How low can the lattice energy of rigid-ion LiMgN be, over all crystal structures?

Ions are modelled as classical hard spheres with central point charges: Li⁺ of radius 0.75 Å, Mg²⁺ of radius 0.7 Å and N³⁻ of radius 1.45 Å. Two ions that don't overlap have the energy Z_i Z_j/r, with r in Å, so the unit is e²/(4πε₀ Å), about 14.4 eV. The radii only define a model, which needn't reproduce a real compound. Bound E₀, the infimum of the Ewald energy per formula unit over all periodic arrangements with the composition LiMgN, at any density and with any cell.

Bounds are rounded outwards (lower ones down, upper ones up), and the separate crystals' energies up. Gaps come from the printed bounds, as does the final percentage saved, which is rounded up.

Onsager spreads each charge over its ion's surface. By Newton's theorem no pair energy changes, and the total with the self-energies Z²/(2R) is a nonnegative field energy. So E₀ ≥ −(1/0.75 + 4/0.7 + 9/1.45)/2 ≈ −(1.3333 + 5.7143 + 6.2069)/2 ≥ −6.63. Shells of like sign may overlap, since that only lowers their repulsion. So the cations' shells can grow by δ if the anions' shrink by δ. The best δ solves 1/(0.75 + δ)² + 4/(0.7 + δ)² = 9/(1.45 − δ)², and δ = 0.21 gives E₀ ≥ −(1/0.96 + 4/0.91 + 9/1.24)/2 ≈ −(1.0417 + 4.3956 + 7.2581)/2 ≥ −6.35.

The contact distances are Li–Li 1.5, Li–Mg 1.45, Li–N 2.2, Mg–Mg 1.4, Mg–N 2.15, N–N 2.9, and the radius ratios are 0.52 and 0.48. Each structure type (or its antitype) below has its free parameters tuned within a range and is shrunk until ions touch. Only the nearest shells are listed.
type | N around Li | N around Mg | touching, to 0.5% | volume (Å³) | E, at most
PbFCl (c/a = 2.21) | 4 at 2.20, 8 at 3.68 | 4 at 2.15, 1 at 2.75 | Li–N, Mg–N | 28.4 | −5.337
half-Heusler | 4 at 2.20, 12 at 4.21 | 4 at 2.20, 12 at 4.21 | Li–N | 32.8 | −5.325
The first is P4/nmm (origin choice 1) with a = 2.952 and c/a = 2.211, N at (0, 1/2, 0.25), Li at (0, 0, 0), Mg at (0, 1/2, 0.671). Separate crystals, (1/3) Li₃N (BiF₃ type, −4.354 each) + (1/3) Mg₃N₂ (corundum type, −11.640 each), give −5.331.
The PbFCl type lies 1.013 above the better smearing bound. No shells overlap in it, so all of that is field energy.

More generally, replace each pair energy by a smooth h_ij(r) that is no larger beyond contact. If the matrix of Fourier transforms ĥ_ij(k) is positive semidefinite, the sum of h over all pairs and self-pairs is a sum of squares over k, so E₀ ≥ −[h_LiLi(0) + h_MgMg(0) + h_NN(0)]/2. A semidefinite program takes h_ij as a Gaussian-smoothed pair energy plus a polynomial in r² times a Gaussian, and interval arithmetic verifies it. Its dual is the relaxed optimum, a set of neighbour shells (uncertified, and counted only above 0.02 neighbours) that no crystal need have. Gaps are relative to the best lattice energy found.
method | N touching Li | N touching Mg | h_LiLi(0), h_MgMg(0), h_NN(0) | lower bound | gap | seconds (per Gaussian width)
ionic radii | – | – | 1.333, 5.714, 6.207 | −6.63 | 24% | –
shifted radii | – | – | 1.042, 4.396, 7.258 | −6.35 | 19% | –
degree 3 | 3.35 | 7.37 | 0.8921, 3.7678, 6.8942 | −5.778 | 8.3% | 1.6
degree 7 | 3.24 | 6.89 | 0.907, 3.829, 6.638 | −5.687 | 6.6% | 3.0
degree 15 | 3.19 | 6.78 | 0.910, 3.842, 6.600 | −5.676 | 6.4% | 4.9
degree 23 | 3.19 | 6.78 | 0.910, 3.842, 6.600 | −5.676 | 6.4% | 9.3
So −5.676 ≤ E₀ ≤ −5.337.

nearest shells | relaxed optimum | PbFCl type
Li around Li | 9.43 at 4.63, 5 at 5.52 | 4 at 2.09, 4 at 2.95
Mg around Li | 4.33 at 2.49, 8.51 at 3.84 | 4 at 2.61, 8 at 3.94
N around Li | 3.19 at 2.20, 8.53 at 4.14 | 4 at 2.20, 8 at 3.68
Mg around Mg | 7.16 at 2.42, 14.1 at 3.77 | 4 at 2.95, 4 at 3.06
N around Mg | 6.78 at 2.15, 18.2 at 4.07 | 4 at 2.15, 1 at 2.75
N around N | 11.8 at 3.15, 7.36 at 4.42 | 4 at 2.95, 8 at 3.87
Without the hard cores between like charges, the gap grows by less than a hundredth of itself.

So forming LiMgN from the separate crystals above can save at most 6.5% of their lattice energy.